Partition function of an Ising ferromagnet on a bipyramid over a 5-gon

Spins σ = ±1 on sites a to g have H = −ΣJσσ′ over 15 bonds.
J = 1: ab, ac, ad, ae, af, bc, bf, bg, cd, cg, de, dg, ef, eg, fg
Bound ln Z at kT = 2.

Bounds are rounded outwards (lower ones down, upper ones up), and the gaps between them come from the printed numbers.

As a trial state, keep only the tree af, bf, cg, dg, eg, fg. Correlations multiply along it, with t = tanh(1/2) = 0.4621, so the other bonds' J⟨σσ⟩ are: ab via f, t²; ac via fg, t³; ad via fg, t³; ae via fg, t³; bc via fg, t³; bg via f, t²; cd via g, t²; de via g, t²; ef via g, t². Gibbs–Bogoliubov adds (5t² + 4t³)/T to 7 ln 2 + 6 ln cosh(1/2), so ln Z ≥ 6.303. Retuning the tree's correlations gives 8.276, with fg moving most, to 0.998.

If a random tree contains each bond with probability ρ, then H is the mean of tree models with couplings J/ρ, and convexity bounds ln Z from above. With the three trees
ab, ac, ae, bf, de, dg
ad, bc, cd, cg, ef, eg
ac, ad, af, bg, ef, fg
equally likely, ln Z ≤ 7 ln 2 + 4 ln cosh(3/2) + 2 ln cosh(3/4) ≤ 8.791. Over all 1,805 spanning trees, ρ is the effective resistance: 37/95 on ab, ac, ad, ae, af, bg, cg, dg, eg, fg; 8/19 on bc, bf, cd, de, ef. That gives 8.669.

Any n sites can hold Σρ ≤ n − 1, and within that limit the best ρ evens out |J|/ρ. The densest part is the whole graph, with Σ|J| = 15 for six tree bonds. So ln Z ≤ 7 ln 2 + 6 ln cosh(5/4) ≤ 8.667, whatever the signs.

Splitting Z by the relative signs of some spins merges them into one, which feels the sum of their fields. Each line bounds one branch's ln Z with its own best ρ, after any constant ΣJσσ′/T among the merged spins.
a = g: field 2b + 2c + 2d + 2e + 2f; 6 ln 2 + 5 ln cosh(3/2) ≤ 8.4361
a = −g: field 0; 6 ln 2 + 4 ln cosh(5/8) ≤ 4.8941
a = g = b: field 3c + 2d + 2e + 3f; 1 + 5 ln 2 + 4 ln cosh(13/8) ≤ 8.346
a = g = −b: field c + 2d + 2e + f; −1 + 5 ln 2 + 2 ln cosh(5/4) + 2 ln cosh(1) ≤ 4.605
a = −g = b: field c + f; 5 ln 2 + 4 ln cosh(5/8) ≤ 4.201
a = −g = −b: field −c − f; 5 ln 2 + 4 ln cosh(5/8) ≤ 4.201
a = g = b = d: field 4c + 3e + 3f; 2 + 4 ln 2 + ln cosh(2) + 2 ln cosh(7/4) ≤ 8.271
a = g = b = −d: field 2c + e + 3f; 4 ln 2 + ln cosh(3/2) + 2 ln cosh(1) ≤ 4.496
a = g = −b = d: field 2c + 3e + f; 4 ln 2 + ln cosh(3/2) + 2 ln cosh(1) ≤ 4.496
a = g = −b = −d: field e + f; −2 + 4 ln 2 + 2 ln cosh(3/4) ≤ 1.290
a = −g = b = d: field 2c + e + f; 4 ln 2 + ln cosh(1) + 2 ln cosh(3/4) ≤ 3.723
a = −g = b = −d: field −e + f; 4 ln 2 + 2 ln cosh(3/4) ≤ 3.290
a = −g = −b = d: field e − f; 4 ln 2 + 2 ln cosh(3/4) ≤ 3.290
a = −g = −b = −d: field −2c − e − f; 4 ln 2 + ln cosh(1) + 2 ln cosh(3/4) ≤ 3.723
The table sums Z over the branches, giving each its own retuned tree for the lower bound. The spins are picked greedily for the upper bound, in an untimed search. Gaps are relative to ln Z − 7 ln 2, which by enumeration is 3.473.
spins merged | ln Z ≥ | ln Z ≤ | gap | time
ag | 8.313 | 8.465 | 4.4% | 0.05 s
agb | 8.316 | 8.400 | 2.4% | 0.09 s
agbd | 8.321 | 8.350 | 0.84% | 0.1 s

Of ten rings of 3 bonds, none is frustrated; of 20 rings of 4 bonds, none is frustrated. Enumeration gives the levels −15 (×2), −7 (×10), −5 (×4), −3 (×10), … and ln Z = 8.325. Bethe's choice ρ = 1 gives 6.654, which the bounds already show to be too low. At other temperatures, without branching, ln Z is bounded as follows.
T | tree ≥ | exact | reweighted ≤
8 | 4.91 | 4.99 | 5.15
4 | 5.28 | 5.56 | 5.96
1 | 15.69 | 15.69 | 15.74
1/2 | 30.69 | 30.69 | 30.70